Onsager's lower bound for Cf¹⁷⁺

The californium ion Cf¹⁷⁺ has 81 electrons and a fixed nucleus, with H = Σᵢ(−½∇ᵢ² − 98/rᵢ) + W (continuum, nonrelativistic, atomic units), where W sums 1/rᵢⱼ over 3240 pairs. Bound its lowest energy E by replacing W with a one-electron potential.

Bounds are rounded outwards (lower ones down, upper ones up). Gaps and percentages come from the printed numbers.

The Hartree–Fock determinant [Xe] 4f¹⁴ 5d¹⁰ 5f³ ⁴I° gives E ≤ −29733. Its repulsion, 10087, is a spherical Hartree energy of 10554 less X = 467 for exchange and self-interaction. Dropping W leaves hydrogenic shells with 2, 8, 18, 32 and 21 electrons, so E ≥ −98²(2/2 + 8/8 + 18/18 + 32/32 + 21/50) ≥ −42450.

Smear each electron into a unit cloud ∝ exp(−|x − xᵢ|²/s²). By Newton's theorem two clouds repel by at most 1/rᵢⱼ, and the 81 clouds minus any screening charge σ have positive Coulomb energy, a square that we drop. If σ is a sum of Gaussians with charges q and radii a,

W ≥ Σᵢu(rᵢ) − D,  u(r) = Σq erf(r/√(a² + s²))/r − 1/(√(2π)s),  D = ΣΣqq′/√(π(a² + a′²)).

The electrons are now independent, so E is at least the sum of the 81 lowest levels of −½∇² − 98/r + u, less D. One Gaussian, with q = 65.6, a = 0.19 and s = 0.05, makes u = 65.6 erf(r/√0.0386)/r − 1/(0.05√(2π)) and D = 65.6²/(0.19√(2π)) ≤ 9035.75. Sturm counts bound the levels from below, per electron: 1s² −4434.24, 2s² −845.35, 2p⁶ −841.56, 3s² −225.33, 3p⁶ −218.71, 3d¹⁰ −204.48, 4s² −79.65, 4p⁶ −74.76, 4d¹⁰ −64.25, 4f¹⁴ −46.53, 5s² −45.44, 5p⁶ −43.35, 5d¹⁰ −39.13, 5f³ −32.58, so E ≥ −22158.06 − 9035.75 ≥ −31194.

Mean radii run from 0.015 to 0.84, so let each electron take, at each r, the allowed s that makes u largest. Each row refits the parameters (the first four rows start from the later ones), and its gap is measured from −29733.

Gaussians in σ | total charge | allowed widths | E ≥ | gap | gap/X | seconds
1 | 65.6 | 0.05 | −31194 | 1461 | 3.13 | 0.7
5 | 80.61 | 0.04 | −30659 | 926 | 1.98 | 0.8
4 | 81 | 0.024, 0.08 | −30347 | 614 | 1.31 | 1
5 | 80.9 | 0.018, 0.044, 0.11 | −30269 | 536 | 1.15 | 1
1 | 62.7 | all | −30936 | 1203 | 2.58 | 0.6
2 | 75.6 | all | −30272 | 539 | 1.15 | 0.7
3 | 79.2 | all | −30199 | 466 | 0.998 | 2
4 | 80.9 | all | −30185 | 452 | 0.968 | 2
5 | 80.9 | all | −30184 | 451 | 0.966 | 2

Of the first row's gap, more Gaussians alone remove 37%, free widths alone 18%, and both 69%.

With the single width 0.04, (q, a) = (0.71, 0.041), (4.2, 0.048), (15.1, 0.092), (33.7, 0.24), (26.9, 0.6) gives D ≤ 9955.25 and, per electron, the lower bounds 1s² −4349.88, 2s² −791.90, 2p⁶ −780.11, 3s² −216.06, 3p⁶ −206.45, 3d¹⁰ −184.71, 4s² −70.87, 4p⁶ −65.91, 4d¹⁰ −55.63, 4f¹⁴ −40.63, 5s² −31.65, 5p⁶ −29.57, 5d¹⁰ −25.60, 6s² −20.67, 5f −20.65, so E ≥ −20703.17 − 9955.25 ≥ −30659.

The last row's (q, a) = (1.5, 0.014), (5.1, 0.039), (14.1, 0.094), (33, 0.24), (27.2, 0.59) gives D ≤ 10448.72 (the unrounded sum of self-energies near 64.1, 266, 844, 1810, 500 and cross terms near 208, 251, 232, 78.0, 797, 781, 265, 2037, 724, 1590). At a few radii, with one term for each Gaussian and the smeared electron's self-energy last, adding the terms as rounded:

r | best s | u(r) | screened charge 98 − ru
0.01 | 0.011 | 86 + 139 + 167 + 155 + 52 − 36 = 563 | 92.4
0.03 | 0.016 | 48 + 117 + 162 + 154 + 52 − 25 = 508 | 82.8
0.1 | 0.035 | 15.0 + 50.6 + 118.6 + 145.3 + 51.4 − 11.4 = 369.5 | 61.1
0.3 | 0.083 | 5.0 + 17.0 + 47.0 + 99.6 + 47.5 − 4.8 = 211.3 | 34.6
1 | 0.32 | 1.50 + 5.10 + 14.10 + 32.99 + 26.24 − 1.25 = 78.68 | 19.3

Its lowest levels, beside those of the bare nucleus:

subshell | electrons | −98²/2n² | level ≥ | running sum
1s | 2 | −4802 | −4254.32 | −8508.64
2s | 2 | −1201 | −763.51 | −10035.66
2p | 6 | −1201 | −742.70 | −14491.86
3s | 2 | −534 | −208.09 | −14908.04
3p | 6 | −534 | −197.34 | −16092.08
3d | 10 | −534 | −176.70 | −17859.08
4s | 2 | −300 | −64.53 | −17988.14
4p | 6 | −300 | −59.36 | −18344.30
4d | 10 | −300 | −49.51 | −18839.40
4f | 14 | −300 | −35.74 | −19339.76
5s | 2 | −192 | −23.98 | −19387.72
5p | 6 | −192 | −21.79 | −19518.46
5d | 10 | −192 | −17.80 | −19696.46
5f | 3 | −192 | −12.77 | −19734.77

So E ≥ −19734.77 − 10448.72 ≥ −30184, and the gap of 451 is 1.5% of the upper bound's size and 4.5% of the repulsion. Deleting each Gaussian in turn, without refitting, costs 62, 336, 1183, 2324 and 551.

Evaluating each step in the determinant splits the gap (uncertified):

source | first row | last row
smearing | 595 | 196
square: clouds about their spherical mean | 354 | 251
square: that mean minus σ | 430 | 1
the rest: orbital relaxation, mesh and rounding | 82 | 3

The hole energy, u minus the potential of σ, stands in for exchange. Per electron:

orbital | ⟨r⟩ | s there | exchange | hole energy | ratio
1s | 0.015 | 0.012 | −34.6 | −52.8 | 1.5
2s | 0.064 | 0.026 | −14.6 | −25.3 | 1.7
2p | 0.054 | 0.023 | −14.5 | −28.0 | 1.9
3s | 0.16 | 0.050 | −7.58 | −13.7 | 1.8
3p | 0.15 | 0.047 | −7.45 | −14.4 | 1.9
3d | 0.13 | 0.042 | −7.32 | −15.3 | 2.1
4s | 0.34 | 0.093 | −4.14 | −7.53 | 1.8
4p | 0.33 | 0.090 | −3.98 | −7.65 | 1.9
4d | 0.33 | 0.090 | −3.73 | −7.71 | 2.1
4f | 0.31 | 0.085 | −3.32 | −7.67 | 2.3
5s | 0.67 | 0.20 | −1.92 | −3.69 | 1.9
5p | 0.69 | 0.20 | −1.78 | −3.60 | 2.0
5d | 0.74 | 0.22 | −1.46 | −3.36 | 2.3
5f | 0.84 | 0.26 | −1.21 | −2.85 | 2.4

Summed over the determinant's electrons, hole energies overshoot exchange by 36, 102, 134, 130 and 38 in shells n = 1, 2, 3, 4 and 5. The gap is 38 times the 5f orbital's binding energy, 12.0, far too coarse for ionization energies.